A donor in a prolate valley and a magnetic field

The masses along x, y and z are 1, 1 and 2. In effective atomic units H = ½(p_x + A_x)² + ½(p_y + A_y)² + 0.25p_z² − 1/r, with A = 0.1(−y, x, 0) for a field B = 0.2. Enclose E, the lowest level with L_z = m = 0 and even parity under z → −z, in the 3D continuum.

Bounds are rounded outwards (lower ones down, upper ones up), and each ε up to which W ≥ 0 is proved is rounded down. Gaps and percentages come from the printed numbers.

Without the attraction the spectrum starts at E₀ = 0.1, the lowest Landau level.

Lowering every inverse mass to 0.5 and dropping the harmonic term leaves a Coulomb level with n = 1, so E ≥ −1/(2·0.5·1²) ≥ −1.0000. The kinetic energy contains 0.25(p_x² + p_y² + p_z²) and 0.25(p_x² + p_y²). Each can take part of the charge, as a Coulomb problem in 3 and 2 dimensions with n ≥ 1 and 1/2. Shares in the ratio 0.5 : 0.125 give E ≥ −1/1.25 ≥ −0.8000. From above, the trial function e^(−λr) with nℓ = 1s has ⟨H⟩ = (5/12)λ² − λ + 0.01/λ², and λ = 1.2 gives E ≤ −0.5930.

To prove E ≥ ε, show that H − ε has no negative eigenvalue. For a share t of the kinetic energy, write H − ε = [t(p² + λ²)/2 − 1/r] + W. The bracket is diagonal in the Sturmians, which are Coulomb functions with the common exponent λ and ⟨1/r⟩ = 1. Its entries are tλn − 1, with n = radial nodes + ℓ + 1, so only the first few are negative. W is a sum of squares ‖Xψ‖². Projecting each Xψ on a few Sturmians can only lower it, and leaves a finite matrix (Bazley–Fox).

Take t = 0.5, λ = 1.7 and ε = −0.6726, so that W = 0.25|p_x − ip_y − 0.1i(x − iy)|² + 0.0025(x² + y²) + 0.0001 in this sector, where |X|² means X†X. Drop the last term, which is positive. Let c₁ to c₈ be ψ's coefficients on (nℓ) = 1s, 2s, 3s, 3d, 4s, 4d, 5s, 5d. The bracket is nonnegative on all others, and on these it gives
  −0.15c₁² + 0.7c₂² + 1.55c₃² + 1.55c₄² + 2.4c₅² + 2.4c₆² + 3.25c₇² + 3.25c₈².
Projected on n ≤ 3, the term in |p_x − ip_y − 0.1i(x − iy)|² adds
  0.2266(c₁ + 0.6127c₂ − 0.6044c₃ + 0.9080c₄ − 0.4422c₅ + 0.4033c₆ + 0.02902c₇ − 0.02428c₈)²
  + 0.2032(c₂ + 0.3178c₃ − 0.1324c₄ − 1.054c₅ + 0.9681c₆ + 0.06379c₇ − 0.05337c₈)².
The term in x² + y² adds
  0.001018(c₁ − (3√2/2)c₂ + √3 c₃ − (√6/2)c₄ − (1/2)c₅ + (1/2)c₆)²
  + 0.002544(c₂ − √6 c₃ + (2√3/5)c₄ + (3√2/2)c₅ − (9√2/10)c₆ − (√10/5)c₇ + (√7/5)c₈)².
The sum has the diagonal 0.0776, 0.995, 1.67, 1.74, 2.68, 2.63, 3.25, 3.25. Eliminating c₈ down to c₁ gives the pivots 3.25, 3.25, 2.63, 2.66, 1.74, 1.66, 0.944, 0.027. With no negative pivots, E ≥ −0.6726.

Now every square is projected on n ≤ N + 1 and ℓ ≤ max ℓ + 1. The upper bound is Rayleigh–Ritz's on n ≤ N, with its own λ, and both are checked in interval arithmetic.
N | max ℓ | functions | λ | t | lower | upper | gap/binding | seconds, given λ
1 | 0 | 1 | 1.7 | 0.49 | −0.666 | −0.593 | 0.10 | 0.03
2 | 1 | 2 | 1.7 | 0.47 | −0.641 | −0.593 | 0.067 | 0.03
3 | 2 | 4 | 1.7 | 0.46 | −0.626 | −0.6115 | 0.020 | 0.03
5 | 4 | 9 | 1.7 | 0.46 | −0.6175 | −0.61297 | 0.0064 | 0.03
7 | 6 | 16 | 1.7 | 0.46 | −0.6152 | −0.61319 | 0.0028 | 0.03
10 | 9 | 30 | 1.7 | 0.46 | −0.61402 | −0.613232 | 0.0011 | 0.03
14 | 13 | 56 | 1.7 | 0.46 | −0.61357 | −0.613242 | 4.6e-4 | 0.04
20 | 17 | 108 | 1.7 | 0.46 | −0.61337 | −0.613245 | 1.8e-4 | 0.05
28 | 21 | 198 | 1.7 | 0.46 | −0.613294 | −0.6132459 | 6.7e-5 | 0.08
40 | 27 | 378 | 1.7 | 0.46 | −0.613264 | −0.6132459 | 2.5e-5 | 0.2
55 | 35 | 684 | 1.7 | 0.46 | −0.6132528 | −0.6132459 | 9.7e-6 | 0.8
The binding energy obeys 0.7132459 ≤ E₀ − E ≤ 0.7132528, and relative gaps use its lower end. The earlier lower bounds fall short of the best upper one by 54% (heaviest mass), 26% (split charge) and 8.3% (the worked projection).

At N = 28 and ε = −0.613294, W = 0.27|p_x − ip_y − 0.1i(x − iy)|² + 0.0023(x² + y²) + 0.02p_z² + 0.002594. Without the term in |p_x − ip_y − 0.1i(x − iy)|², the bound is −1.01; without x² + y², the bound is −0.6167; without p_z², the bound is −0.629.

Keeping only the lowest angular momenta, at N = 28 and the same λ, with t searched afresh:
max ℓ | its weight in ψ at N = 55 (uncertified) | lower | upper
0 | 0.98356 | −0.6191 | −0.593
2 | 0.01618 | −0.61341 | −0.61271
4 | 2.5e-4 | −0.613296 | −0.613233
6 | 4.2e-6 | −0.613294 | −0.6132456
8 | 7.6e-8 | −0.613294 | −0.6132459

At N = 28 and λ = 1.7, a small t leaves more Sturmians with tλn < 1, and a large t makes W ≥ 0 fail sooner:
t | 1/(tλ) | W ≥ 0 is proved up to ε = | lower
0.05 | 11.8 | 0.0227 | −0.6153
0.1 | 5.88 | −0.0545 | −0.61380
0.3 | 1.96 | −0.3635 | −0.61336
0.46 | 1.28 | −0.6107 | −0.613294
0.47 | 1.25 | −0.6262 | −0.6262

The best Ritz function's moments (uncertified), with the first trial's in brackets, are ⟨1/r⟩ ≈ 1.26 (1.20), ⟨x² + y²⟩ ≈ 1.46 (1.39), ⟨z²⟩ ≈ 0.441 (0.694), ⟨p_x² + p_y²⟩ ≈ 0.904 (0.960) and ⟨p_z²⟩ ≈ 0.733 (0.480).

Other levels, bounded the same way:
sector | level | lower | upper | level − E ≥ | ≤
m = 0, odd in z | 1 | −0.15728 | −0.15727 | 0.45596 | 0.45599
m = −1, even in z | 1 | −0.17418 | −0.17417 | 0.43906 | 0.43909
m = −1, odd in z | 1 | −0.06582 | −0.06581 | 0.54742 | 0.54745

The sector's lowest level of H + gp_z² is concave in g, and its slope is the mean ⟨p_z²⟩. So the chords between lower bounds at ±g and E ≤ −0.6132459 enclose that mean.
g | lower at g | lower at −g | mean ≥ | ≤
0.07 | −0.5684929 | −0.6741518 | 0.63 | 0.88
0.007 | −0.6081989 | −0.6184621 | 0.721 | 0.746
0.0008 | −0.6126675 | −0.6138402 | 0.723 | 0.743